A one-dimensional complex A₂B with contact forces

The real line holds two bosons A of mass 1 and charge −1 and one particle B of mass 5 and charge 4. H = Σpᵢ²/2mᵢ + Σgᵢⱼδ(xᵢ − xⱼ) over three pairs (ħ = 1), with the charges' products g(AA) = 1 and g(AB) = −4. Is A₂B stable, and where is the bottom E of its spectrum?

Decimal bounds, including those on the margin of stability, are rounded outwards (lower ones down, upper ones up). Percentages come from the printed bounds.

A pair of reduced mass μ has the cusp exp(−κ|x|), with κ = −μg: κ(AA) = −1 × 1/2 = −1/2 and κ(AB) = 4 × 5/6 = 10/3. So AB is bound at −½ × 10/3 × 4 = −20/3.

Hall–Post: the internal kinetic energy is the sum of the pairs' relative ones with weights (mᵢ + mⱼ)/7, and each weight divides that pair's energy. Dropping the AA repulsion leaves E ≥ −2 × (20/3)/(6/7) = −140/9 ≥ −15.5556.

Barta: E is at least the least Hψ/ψ of any positive ψ. The product ψ of the three cusps cancels every δ, and decays in each gap at the rate a = Σκ of the pairs spanning it. With vᵢ = −∂ᵢ ln ψ/mᵢ, the two orderings up to reflection have
ordering | a | v | Hψ/ψ = −Σ½mv² | probability
AAB | 17/6, 20/3 | −17/6, −23/6, 4/3 | −289/72 − 529/72 − 40/9 = −569/36 | 17/37
ABA | 17/6, 17/6 | −17/6, 0, 17/6 | −289/72 − 289/72 = −289/36 | 20/37
The least value, in AAB, proves E ≥ −569/36 ≥ −15.8056. The probabilities go as 1/Πa, halved for ABA with no separate mirror image, and averaging gives E ≤ −1717/148 ≤ −11.6013.

The v need not be a gradient. Squaring ∂ᵢ + mᵢvᵢ proves E ≥ −max Σ½mv² whenever the separation speeds of two neighbours, before and after their exchange, add up to at least −2g: −2 for AA and 8 for AB. The optimum rounds to this, with v reversed and negated in mirror images.
ordering | v | Σ½mv²
AAB | −2.39, −3.39, 1.15 | 11.90835
ABA | −3.46, 0, 3.46 | 11.9716
In AAB, for instance, AA has 2 × (−1) = −2 and AB has 4.54 + 3.46 = 8 with ABA. Hence E ≥ −11.9716.

For an upper bound, let the rate in a gap depend freely on the two groups that it separates: a = 3.1 for A–AB and 6.4 for B–A₂.
ordering | probability | v | Σ½mv² | contacts Σga
AAB | 0.4921 | −3.1, −3.3, 1.28 | 14.35 | 3.1 − 25.6 = −22.5
ABA | 0.5079 | −3.1, 0, 3.1 | 9.610 | −12.4 − 12.4 = −24.8
The unrounded entries give E ≤ −11.7278, and sums of 3, 8 and 24 such functions, with identical particles told apart and then symmetrized, give −11.7862, −11.8002 and −11.8032 (0.44 s).

Against E ≤ −11.8032, relative gaps are 32% for Hall–Post, 34% for Barta and 1.1% for the unrounded v, whose bound is −11.9371 (4 ms). Dropping the AA repulsion lowers that to −13.428. Uncertified, the optimum's multipliers (and the trial state) give probability 0.545 (0.511) to AAB and 0.455 (0.489) to ABA, while ⟨δ⟩ is 1.30 (1.44) for AA and 3.15 (3.13) for AB.

Thresholds are −20/3 for A + AB and 0 for B + A₂. So A₂B is stable, by at least 5.1365 and at most 5.2705, against A + AB.